Pairing of 10 active neutrons in the orbits above ⁵⁶Ni: quasi-spin bounds

Above a frozen core, the model keeps five levels (p3/2, f5/2, p1/2, g9/2, d5/2) at ε = 0, 0.8, 1.1, 3.5, 6 MeV, with room for Ω = 2, 3, 1, 5, 3 time-reversed pairs. All 10 neutrons are paired (seniority 0). With p_j pairs in level j, and S₊ = Σ S_j₊ creating a pair in any state,
H = 1.6 p₂ + 2.2 p₃ + 7 p₄ + 12 p₅ − G S₊S₋, G = 0.2 MeV.
Bound the lowest energy E in this sector.

Bounds are rounded outwards (lower ones down, upper ones up), and the terms that go into them to the safe side. Gaps come from the printed numbers, unless stated otherwise.

The levels are quasi-spins 1, 3/2, 1/2, 5/2, 3/2, with S_j₊S_j₋ = p_j(Ω_j − p_j + 1). The Fermi sea p = (2, 3, 0, 0, 0) gives E ≤ 4.8 − 0.2·(2·1 + 3·1) = 3.8. The total quasi-spin is ≤ 7, so its Casimir gives S₊S₋ ≤ 5·10 = 50 and E ≥ 4.8 − 0.2·50 = −5.2. The state φ that attains 50 fills each level to 5/14, and has energy (5/14)·78 − 10 ≤ 17.858.

Schur complement. The state φ draws 5 of 14 places without replacement, so its energy variance is (5·9/13)·[689.52/14 − (78/14)²] ≤ 63.0368. Orthogonal to φ the quasi-spin is ≤ 6, so S₊S₋ ≤ 4·9 and H ≥ 4.8 − 0.2·36 = −2.4. With φ's energy rounded down, the lower root of (17.8571 − E)(−2.4 − E) = 63.0368 gives E ≥ −5.141.

Cauchy–Schwarz. With weights w = 0.253, 0.353, 0.171, 0.168, 0.055 of sum 1, S₊S₋ ≤ Σ S_j₊S_j₋/w_j, so H ≥ Σ f_j(p_j) with convex f_j:
f₁ = −(0.2/0.253) p(3 − p), increments −1.581, 0
f₂ = 1.6 p − (0.2/0.353) p(4 − p), increments −0.100, 1.033, 2.167
f₃ = 2.2 p − (0.2/0.171) p(2 − p), increments 1.030
f₄ = 7 p − (0.2/0.168) p(6 − p), increments 1.048, 3.429, 5.810, 8.190, 10.571
f₅ = 12 p − (0.2/0.055) p(4 − p), increments 1.091, 8.364, 15.636
The 5 smallest increments end at 1.033 (next: 1.048) and give p = (2, 2, 1, 0, 0), so E ≥ −1.5811 + 0.9337 + 1.0304 + 0 + 0 ≥ 0.383.

Pair vibrations (RPA). Close the lowest three levels, with six pairs and energy 7. Let b = S_j₋/√Ω_j above and S_j₊/√Ω_j below. Then b†b is at most the number of excitations and [b, b†] ≤ 1, so Bogoliubov's sum of squares for true bosons, if stable, still bounds H from below. The modes solve
2/z + 3/(z − 1.6) + 1/(z − 2.2) + 5/(7 − z) + 3/(12 − z) = 1/0.2.
At z = 3.2857 the left side is at most 0.60870 + 1.77968 + 0.92107 + 1.34615 + 0.34427 < 1/0.2, so this chemical potential is stable, and the roots below that are ≤ 0.2934, 1.9955 and 3.2857. Their shifts from the closed levels give the zero-point energy, and the missing pair counts at the chemical potential, so E ≥ 7 − 3.2857 − (0.2934 − 0) − (1.9955 − 1.6) − (3.2857 − 2.2) ≥ 1.939.

Two-level pieces. Write H as a sum of four pieces, each with one step of the spectrum and a share of G, so that E is at least the sum of their minima. With q pairs above level k, a piece is tridiagonal in q, for two quasi-spins that Perron–Frobenius makes maximal.
k | piece | quasi-spins | q | lowest ≥
1 | 1.6 q − 0.0002 S₊S₋ | 1, 6 | 3 to 5 | 4.7935
2 | 0.6 q − 0.028 S₊S₋ | 5/2, 9/2 | 0 to 5 | −0.2804
3 | 4.8 q − 0.1716 S₊S₋ | 3, 4 | 0 to 5 | −2.4675
4 | 5 q − 0.0002 S₊S₋ | 11/2, 3/2 | 0 to 3 | −0.0071
Piece 1 has diagonal (4.7936, 6.3924, 7.992) and off-diagonal −0.0002·(√72, √80). Shifted by −4.7935, its pivots are 0.000100, 1.57, 3.2 > 0.
Piece 2 has diagonal (−0.14, 0.124, 0.5, 0.988, 1.588, 2.3) and off-diagonal −0.028·(√45, √128, √189, √192, √125). Shifted by 0.2804, its pivots are 0.140, 0.153, 0.125, 0.0831, 0.0567, 0.85 > 0.
Piece 4 has diagonal (−0.007, 4.993, 9.9938, 14.9954) and off-diagonal −0.0002·(√105, √128, 9). Shifted by 0.0071, its pivots are 0.000100, 4.96, 10.0, 15 > 0.
Summing all four, E ≥ 2.038.

The projected BCS state (S₁₊ + 0.53 S₂₊ + 0.32 S₃₊ + 0.053 S₄₊ + 0.028 S₅₊)⁵|0⟩/5! has a squared norm of about 0.0580, the t⁵ coefficient of (1 + t)² (1 + 0.2809 t)³ (1 + 0.1024 t) (1 + 0.002809 t)⁵ (1 + 0.000784 t)³. It has ⟨p⟩ ≈ 1.89, 2.45, 0.536, 0.107, 0.0180 and, from unrounded values, Σ 2ε_j⟨p_j⟩ ≤ 6.05658 and ⟨S₊S₋⟩ ≥ 15.92599, so E ≤ 6.05658 − 0.2·15.92599 ≤ 2.8714. Barta's least and greatest local energies Hψ/ψ for a converged ψ > 0 (67 components, 20 ms) give 2.8468 ≤ E ≤ 2.8469, with ⟨p⟩ ≈ 1.90, 2.44, 0.531, 0.109, 0.0179. That upper bound is a gain of 0.9531 MeV on the sea, of which this projected state misses 2.6%.

The column G = 0.2 gives the gap from each lower bound above to 2.8469, as a share of that gain. The other two use their own gains, and retuned, unrounded bounds.
method | G = 0.05 | G = 0.2 | G = 0.8 | time
Casimir | 6117% | 844% | 97% | <1 ms
Schur | 11181% | 838% | 58% | <1 ms
Cauchy–Schwarz | 844% | 259% | 71% | 70 ms
bosons | 26% | 95% | 57% | 80 ms
two-level pieces | 500% | 85% | 12% | 0.2 s